Is there a complete gap above band 1 of a centred rectangular lattice with plane group c2mm?

An atom in the infinite continuum has H = −∇² + V with

V = 2 cos x cos y − 0.6 cos 2x.

The coordinates are the phases bᵢ·r of the conventional cell's reciprocal basis, so ∇² = ∂x² + 2∂y², with energies in units of ħ²b₁²/2m. Reciprocal vectors G = (h, j) have integer entries with h + j even, and |G|² = h² + 2j². Bound Δ = min E₂(k) − max E₁(k), over the whole Brillouin zone of the primitive cell.

Bounds are rounded outwards (lower ones down, upper ones up), and squared distances are rounded up. Percentages and bounds on Δ come from the printed numbers, unless marked “before rounding” or “by slope”.

Term by term, V ≥ v = −(2×1 + 0.6×1) = −2.6. Treated as separate oscillators (uncertified), the wells give Δ ≈ 2.8.

well at (in units of π) | per primitive cell | V | curvatures κ | quanta √(2κ) | lowest level
(0, 1) | 1 | −2.60 | 4.00, 4.40 | 2.83, 2.97 | 0.30

Symmetry and time reversal leave 1/4 of the zone, a quadrilateral with corners Γ = (0, 0), (1, 0), (1, 1/4) and (0, 3/4), where |k|² ≤ 9/8. Plane waves up to a cutoff give upper bounds. On the rest H(k) ≥ d(G) = (|G| − |k|max)² − 2.6. If every d exceeds 2.7, subtracting Σ V|G⟩⟨G|V/(d − 2.7) over them (Schur) gives a lower matrix, whose levels below 2.7 are lower bounds at every k. Where a coarse search puts the edges, the two matrices give:

G² up to | waves | least d | E₁ at (1, 0) | E₂ at (1/2, 1/2)
8 | 9 | (√11 − 1.06)² − 2.6 ≈ 2.5 | ≤ 0.09, no lower bound | ≤ 1.14, no lower bound
19 | 23 | (√24 − 1.06)² − 2.6 ≈ 12.1 | [0.00864, 0.00931] | [1.08941, 1.08980]
44 | 51 | (√48 − 1.06)² − 2.6 ≈ 31.8 | [0.00890, 0.00891] | [1.08955, 1.08956]

With 51 waves, the symmetry points and corners show that Δ ≤ 1.09 = 1.09:

k | levels for V = 0 | E₁ | E₂
Γ | 0, 3 (×4) | [−0.44, −0.43] | [2.56, 2.57]
(1/2, 1/2) | 3/4 (×2) | [−0.15, −0.14] | [1.08, 1.09]
(1, 0) | 1 (×2) | [0.00, 0.01] | [1.17, 1.18]
(1, 1/4) | 9/8 (×3) | [−0.02, −0.01] | [1.29, 1.30]

In between, use that H(k) − |k|² is affine in k. Cut the domain into six cells and freeze the lowest state of each centre. Its energy is at least E₁ and convex in k, so the corners prove E₁ ≤ 0.27:

corners | top Ritz value there
Γ, (1/2, 0), (1/2, 1/8) | −0.39, −0.24, −0.22
Γ, (1/2, 1/8), (1/2, 1/2) | −0.34, −0.22, 0.10
Γ, (1/2, 1/2), (0, 3/4) | −0.18, 0.02, 0.27
(1/2, 0), (1, 0), (1/2, 1/8) | −0.22, 0.21, −0.21
(1/2, 1/8), (1, 0), (1, 1/4) | −0.08, 0.11, 0.11
(1/2, 1/8), (1, 1/4), (1/2, 1/2) | −0.11, 0.15, −0.05

For E₂, cut the domain afresh, and in each cell add to the lower matrix a large multiple of the projector on the centre's lowest state. That has rank one, so the least eigenvalue μ is still at most E₂. For any point c, μ − |k − c|² is concave in k, so its least value at the corners bounds the whole cell. With rounded entries this gives E₂ ≥ 0.93, as the worst cell keeps the better bound that the same test gave on a larger cell, from which it was cut:

corners | μ there | c | squared distance to c | least difference | bound kept from a larger cell
Γ, (1/2, 1/8), (1/4, 1/4) | 2.54, 1.56, 1.59 | (0.42, 0.17) | 0.24, 0.02, 0.05 | 1.54 | –
Γ, (1/2, 1/2), (0, 3/8) | 2.48, 0.86, 1.58 | (1/2, 1/2) | 0.75, 0, 0.29 | 0.86 | 0.93 on Γ, (1/2, 1/2), (0, 3/4)
Γ, (1, 0), (1, 1/4) | 2.47, 0.99, 1.04 | (1, 0.07) | 1.01, 0.01, 0.07 | 0.97 | –
(0, 3/8), (1/2, 1/2), (0, 3/4) | 1.51, 1.04, 1.25 | (0.39, 0.56) | 0.23, 0.02, 0.23 | 1.02 | –
(1/4, 1/4), (1/2, 1/8), (1/2, 1/2) | 1.57, 1.57, 0.95 | (1/2, 1/2) | 0.19, 0.29, 0 | 0.95 | –
(1/2, 1/8), (1, 1/4), (1/2, 1/2) | 1.46, 1.14, 1.05 | (0.69, 0.4) | 0.19, 0.15, 0.06 | 0.99 | –

Conversely, E₁ ≥ 0.0089017 at (1, 0) and E₂ ≤ 1.0895504 at (1/2, 1/2), so Δ ≤ 1.0806487. The slack is the distance to that, as a share of its size. Now bisect the worst cell repeatedly, each half keeping its parent's bound if that is better. Here the corner values and distances aren't rounded. For comparison, the last column uses only that √(E + 2.6) has slope at most 1 in k, with at least as many cells.

cells | max E₁ ≤ | min E₂ ≥ | Δ ≥ | slack | time | Δ ≥, by slope
2 + 2 | 0.39 | 0.64 | 0.25 | 77% | 8 ms | −3.34
6 + 6 | 0.27 | 0.93 | 0.66 | 39% | 34 ms | −1.67
24 + 24 | 0.036 | 1.076 | 1.040 | 3.8% | 0.2 s | −0.23
100 + 100 | 0.0089100 | 1.0895498 | 1.0806398 | 0.00082% | 0.7 s | 0.62

So 1.0806398 ≤ Δ ≤ 1.0806487, and the gap is complete. Before rounding, the cutoff's uncertainty in the two levels behind the upper bound makes up 1.3% of this interval. Discarding the cells whose bounds rule them out puts the maximum within 0.03 of (1, 0) and the minimum within 0.0021 of (1/2, 1/2), up to symmetry, so the gap is indirect. The oscillator estimate is about 2.6 times the gap.

The same proof at other depths gives:

V scaled by | max E₁ | min E₂ | Δ
0.25 | [0.89, 0.90] | [0.86, 0.87] | [−0.04, −0.02]
0.5 | [0.63, 0.64] | [0.96, 0.97] | [0.32, 0.34]
0.75 | [0.33, 0.34] | [1.03, 1.04] | [0.69, 0.71]
1 | [0.0089017, 0.0089100] | [1.0895498, 1.0895504] | [1.0806398, 1.0806487]

The gap opens between 0.25 and 0.5 times this depth.